Spin conditions in density-matrix bounds: SiC at 2.1 Å, (8e, 8o)

The bond is stretched from 1.72 to 2.1 Å. H is the Coulomb Hamiltonian of 8 electrons in the 8 natural orbitals of a CASSCF/cc-pVDZ solution, averaged equally over ³B₁ and ¹A₁, with 6 inner orbitals (4 a₁, 1 b₁, 1 b₂) kept full. This finite model is defined by its integrals in double precision, and its lower bounds say nothing about the continuum.

Orbitals (C2v labels; main atomic weights):
1 (a₁): σ; Si 3s 46%, C 2s 43%
2 (a₁): σ*; Si 3s 46%, C 2s 37%
3 (b₂): π; C 2p 50%, Si 3p 49%
4 (a₁): σ; C 2p 59%, Si 3p 26%
5 (b₁): π; C 2p 70%, Si 3p 30%
6 (b₂): π*; Si 3p 50%, C 2p 50%
7 (b₁): π*; Si 3p 69%, C 2p 29%
8 (a₁): σ*; Si 3p 51%, C 2p 32%

The determinant Φ with occupations |22211000⟩ and unpaired spins up lies at −326.5293 hartree. E is H's lowest triplet eigenvalue, in millihartree (mEh) from there, and −E will be called the correlation energy. How much does each way of imposing the spin tighten the lower bound, and can the bounds order the triplet and the singlet of this H?

Energy bounds are rounded outwards (lower ones down, upper ones up). The gaps and percentages that follow come from the printed numbers.

⟨H⟩ is linear in the one- and two-electron density matrices (the moments), so its minimum under conditions that every state obeys is a lower bound, here certified in interval arithmetic. The minimizing moments are called the optimum. With annihilators a, occupations n = a†a and their total N, ⟨B†B⟩ ≥ 0 for any linear combination B of monomials aa (D), a†a† (Q) or a†a (G). For aaa (T1) or a†aa (T2), the three-electron terms cancel in ⟨B†B + BB†⟩ ≥ 0. T2′ is ⟨B†B + CC†⟩ ≥ 0, where C is of type a†aa and B adds single annihilators to it.

Full CI (592 ³B₁ functions) gives a state Ψ with the leading weights |22211000⟩ 0.803, |22011200⟩ 0.057, |22111100⟩ 0.028, |22110110⟩ 0.023, |21220010⟩ 0.014, |21121100⟩ 0.0091 and occupations 1.973, 1.924, 1.786, 1.011, 0.957, 0.220, 0.085, 0.043. Another triplet lies only about 7.5 mEh higher, so an optimum may resemble a mixture of states more than Ψ. Ψ proves E ≤ −133.53 and is numerically exact, so a lower bound's gap to that is its own slack. The lowest singlet (¹A₁, led by |22220000⟩ 0.777, |22020200⟩ 0.061) is at most −109.16, the lowest quintet (⁵B₁, led by |22111100⟩ 0.914, |21120110⟩ 0.027) is at most −83.8 and the lowest septet (⁷A₁, led by |21111110⟩ 0.934, |12111110⟩ 0.020) is at most 44.1.

With only ⟨X(N − 8)⟩ = 0, for X = 1 or a†a, every spin is admitted. ⟨X(S_z − 1)⟩ = 0 admits every S ≥ 1. ⟨S²⟩ = 2 on spin-averaged moments admits mixtures, such as 2/3 singlet and 1/3 quintet (2/3×0 + 1/3×6 = 2). Those trial states give 2/3×(−109.16) + 1/3×(−83.8) ≈ −100.7, which is above E, so this mixture does no harm. One can also fix ⟨S²⟩ together with any S_z of the triplet. In the top component, S_z = 1, which is Ψ's and has 5 ↑ and 3 ↓ electrons, ⟨S₋S₊⟩ = 2 − 1×2 = 0, so ⟨XS₊⟩ = 0 as well.

Lower bounds on E, with gaps over the correlation energy (– was not run):
imposed | moments | DQG | DQG+T1 | DQG+T1+T2′ | seconds | ⟨S²⟩ at DQG
no spin | 352 | −199.8 (50%) | −175.4 (31%) | −144.30 (8.1%) | 0.08/0.2/1.2 | 2.25
S², averaged | 352 | −199.6 (49%) | −174.7 (31%) | −142.42 (6.7%) | 0.08/0.2/1.2 | 2.00
S_z = 1 alone | 876 | −174.1 (30%) | −155.5 (16%) | – | 0.4/0.8 | 2.50
S², S_z = 0 | 876 | −199.1 (49%) | −172.6 (29%) | – | 0.5/0.8 | 2.00
S², S_z = 1, S₊ | 876 | −170.4 (28%) | −154.2 (15%) | −137.42 (2.9%) | 0.5/0.9/6.9 | 2.00

The top component closes 44% of the averaged DQG gap.

With S_z = 1 alone, the DQG optimum breaks ⟨XS₊⟩ = 0 for X = a†₃↓a₃↑.
term of XS₊ | Ψ | that optimum
a†₁↑a†₃↓a₃↑a₁↓ | −0.003 | −0.006
a†₂↑a†₃↓a₃↑a₂↓ | −0.003 | −0.002
n₃↓ − n₃↑n₃↓ | 0.025 | 0.076
a†₃↓a†₄↑a₄↓a₃↑ | −0.007 | 0.040
a†₃↓a†₅↑a₅↓a₃↑ | −0.009 | 0.054
a†₃↓a†₆↑a₆↓a₃↑ | −0.008 | 0.002
a†₃↓a†₇↑a₇↓a₃↑ | 0.003 | 0.011
a†₃↓a†₈↑a₈↓a₃↑ | 0.001 | 0.000
sum | −0.001 (0 before rounding) | 0.175

Even in the top component, the DQG optimum violates T1, for example on orbitals 3 [π] and 6 [π*]. For B = a₆↑a₃↓a₃↑ (braces are anticommutators), {B†, B} = n₃↑n₃↓n₆↑ + (1−n₃↑)(1−n₃↓)(1−n₆↑) = 1 − n₃↑ − n₃↓ − n₆↑ + n₃↑n₃↓ + n₃↑n₆↑ + n₃↓n₆↑ has the mean 0.004 in Ψ, but −0.028 in that optimum. Alone, this inequality gains next to nothing.

There too, the DQG optimum violates T2, for example on orbitals 3, 5 [π] and 6, 7 [π*]. Take B₁ = a†₅↑a₃↓a₃↑ and B₂ = a†₇↑a₆↑a₃↓.
rounded mean of | Ψ | DQG
{B₁†, B₁} = n₃↑n₃↓(1−n₅↑) + (1−n₃↑)(1−n₃↓)n₅↑ = n₅↑ + n₃↑n₃↓ − n₃↑n₅↑ − n₃↓n₅↑ | 0.082 | 0.068
{B₂†, B₂} = n₃↓n₆↑(1−n₇↑) + (1−n₃↓)(1−n₆↑)n₇↑ | 0.039 | 0.015
{B₁†, B₂} = −[n₃↓ + (1−n₃↓)]a†₃↑a†₇↑a₆↑a₅↑ = −a†₃↑a†₇↑a₆↑a₅↑ | 0.045 | 0.058
In the last column the cross term's size exceeds the Cauchy–Schwarz limit √(0.068×0.015) = 0.032. For B = B₁ − B₂, ⟨B†B + BB†⟩ = 0.068 + 0.015 − 2×0.058 = −0.033, against 0.031 in Ψ. Alone, this 2×2 block gains next to nothing.

With averaged moments, the DQG optimum violates T1, for example on orbitals 3 [π] and 6 [π*]. For B = a₆↑a₃↓a₃↑, {B†, B} = n₃↑n₃↓n₆↑ + (1−n₃↑)(1−n₃↓)(1−n₆↑) = 1 − n₃↑ − n₃↓ − n₆↑ + n₃↑n₃↓ + n₃↑n₆↑ + n₃↓n₆↑ has the mean 0.004 in the averaged Ψ, but −0.055 in that optimum.

The singlet is bounded with averaged moments and ⟨S²⟩ = 0. With the top component's bounds and the two trial energies, that encloses its height above the triplet.
conditions | singlet ≥ | at least | at most
DQG | −172.2 | −172.2 − (−133.53) = −38.67 | −109.16 − (−170.4) = 61.24
DQG+T1 | −146.8 | −146.8 − (−133.53) = −13.27 | −109.16 − (−154.2) = 45.04
DQG+T1+T2′ | −115.95 | −115.95 − (−133.53) = 17.58 | −109.16 − (−137.42) = 28.26
DQG+T1+T2′ proves that the triplet is the lower of the two in these orbitals, and the last rung pins the splitting to a width of 10.68, or 44% of the trial energies' difference.